Grand potential of free fermions on a two-dimensional net with coordination 4, 5 and 7 at T = 1

The infinite net has sites A, B and C in each cell (r₁,r₂). The bonds are A–A(0,1), A–B, A–B(0,−1), A–B(0,1), A–C(−1,0), A–C(−1,−1), B–C, B–C(0,−1) and their translates, where a bare letter means cell 0. Spinless fermions hop with the one-particle matrix h, whose elements are −1 on every bond, at zero chemical potential. With Boltzmann's constant 1, bound W = −T ln 2 − Ω, where Ω is the grand potential per site.

Bounds are rounded outwards (lower ones down, upper ones up), and the gaps between them come from the printed numbers.

Over h's eigenvalues ε, Ω = ⟨ε⟩/2 − T⟨ln 2cosh(ε/2T)⟩. So W is the mean of g(x) = ln cosh((1/2)√x) over the spectrum of x = h². As a sum of T ln(1 + x/ν²) over Matsubara frequencies ν, g has derivatives of alternating sign. The absolute entries of h map the site weights (4, 3, 3) to (23, 18, 14), at most 6 times as much, so x ≤ 36.

Summing the squares in a row of hᵏ gives the diagonal of h²ᵏ.
At A, h²: 7×1² = 7; h⁴: 7² + 2×3² + 6×2² + 12×1² = 103; h⁶: 17² + 4×15² + 2×13² + 12² + 6×6² + 2×4² + 8×3² + 9×2² + 8×1² = 2035.
At B, h²: 5×1² = 5; h⁴: 5² + 2×3² + 4×2² + 10×1² = 69; h⁶: 17² + 2×15² + 2×11² + 2×6² + 2×5² + 5×4² + 6×3² + 9×2² + 12×1² = 1285.
At C, h²: 4×1² = 4; h⁴: 4² + 6×2² + 8×1² = 48; h⁶: 2×13² + 2×11² + 2×6² + 2×5² + 2×4² + 8×3² + 9×2² + 12×1² = 854; h⁸: 48² + 4×39² + 2×35² + 2×31² + 4×25² + 2×24² + 2×14² + 2×12² + 2×10² + 6×9² + 4×7² + 2×6² + 4×5² + 6×4² + 8×3² + 4×2² + 10×1² = 18340.

For k = 0, 1, …, the moments mₖ = ⟨xᵏ⟩ begin 1, 16/3, 220/3, 4174/3, 30804, 742602, 56609842/3, 1489993724/3. The means of (36 − x)xᵏ begin 92/3, 356/3, 3746/3, 19284, 366342, 23591174/3.

A Gauss, Radau or Lobatto rule replaces the spectrum by a few weighted nodes with the same moments up to order K, fixing none, one or both ends of x's range as nodes. The others are the roots of a polynomial that is orthogonal under the weight which vanishes at those ends. The rule integrates a Hermite interpolant of g, whose remainder has one sign, so rules with a node at 0 give lower bounds and the others upper bounds.
K = 1: Lobatto gives (23/27) g(0) + (4/27) g(36), so W ≥ 0.342.
   Gauss gives g(16/3), so W ≤ 0.557.
K = 2: Radau gives (101/165) g(0) + (64/165) g(55/4), so W ≥ 0.459.
   Radau gives 0.9544 g(89/23) + (101/2217) g(36) ≈ 0.4021 + 0.1052, so W ≤ 0.508.
K = 3: Lobatto gives 0.5386 g(0) + 0.4426 g(1873/178) + 0.01877 g(36) ≈ 0 + 0.428 + 0.043, so W ≥ 0.471.
   Gauss, from the roots of 202x² − 4501x + 9192, gives 0.82750 g(2.2744) + 0.172497 g(20.0078) ≈ 0.21585 + 0.26818, so W ≤ 0.485.
K = 4: Radau, from the roots of 4596x² − 140078x + 727091, gives 0.43605 g(0) + 0.47146 g(6.635) + 0.092485 g(23.843) ≈ 0 + 0.31499 + 0.16239, so W ≥ 0.4773.
   Radau, from the roots of 54474x² − 997202x + 1640699, gives 0.77235 g(1.8278) + 0.21893 g(16.478) + 0.0087246 g(36) ≈ 0.16446 + 0.29635 + 0.02015, so W ≤ 0.4810.
K = 5: Lobatto, from the roots of x² − 26.595x + 117.34, gives 0.40035 g(0) + 0.47497 g(5.585) + 0.12061 g(21.01) + 0.0040723 g(36) ≈ 0 + 0.2747 + 0.1940 + 0.0094, so W ≥ 0.4781.
   Gauss, from the roots of 951145x³ − 36218904x² + 311564867x − 328986074, gives 0.666707 g(1.22466) + 0.2741 g(10.87) + 0.05916 g(25.99) ≈ 0.09724 + 0.27182 + 0.11015, so W ≤ 0.4793.

Gaps are relative to the last row's midpoint, W ≈ 0.479, and some odd K are skipped.
K | W ≥ | W ≤ | gap/W
6 | 0.47864 | 0.47896 | 0.067%
7 | 0.478703 | 0.478793 | 0.019%
8 | 0.478742 | 0.478771 | 0.0061%
10 | 0.4787530 | 0.4787557 | 0.00056%
12 | 0.47875406 | 0.47875433 | 5.6×10⁻⁵%
These rules and 20 exact moments took 0.1 s. The high-temperature series begins 2/3 − 55/144 + 2087/4320 − 43639/53760 ≈ −0.04391, with growing terms from the second on. At K = 8, knowing only x ≤ 72 gives W ≤ 0.478781, and having no ceiling W ≤ 0.478793, which multiply the gap by 1.3 and 1.8.

Now reverse the hopping's sign on the A–C(−1,0) bonds.
At A, h²: 7×1² = 7; h⁴: 7² + 5×2² + 14×1² = 83; h⁶: 2×15² + 3×13² + 2×7² + 3×4² + 4×3² + 8×2² + 12×1² = 1183.
At B, h²: 5×1² = 5; h⁴: 5² + 2×3² + 2² + 10×1² = 57; h⁶: 3×13² + 2×9² + 5×4² + 2×3² + 4×2² + 18×1² = 801.
At C, h²: 4×1² = 4; h⁴: 4² + 2×2² + 8×1² = 32; h⁶: 2×9² + 2×7² + 4×3² + 7×2² + 18×1² = 342.
The moments become 1, 16/3, 172/3, 2326/3, 36092/3, 610006/3, …, first differing at m₂. With the same K for both models, it takes K = 3 to prove that this lowers Ω, by W ≥ 0.493 against the old bound, W ≤ 0.485.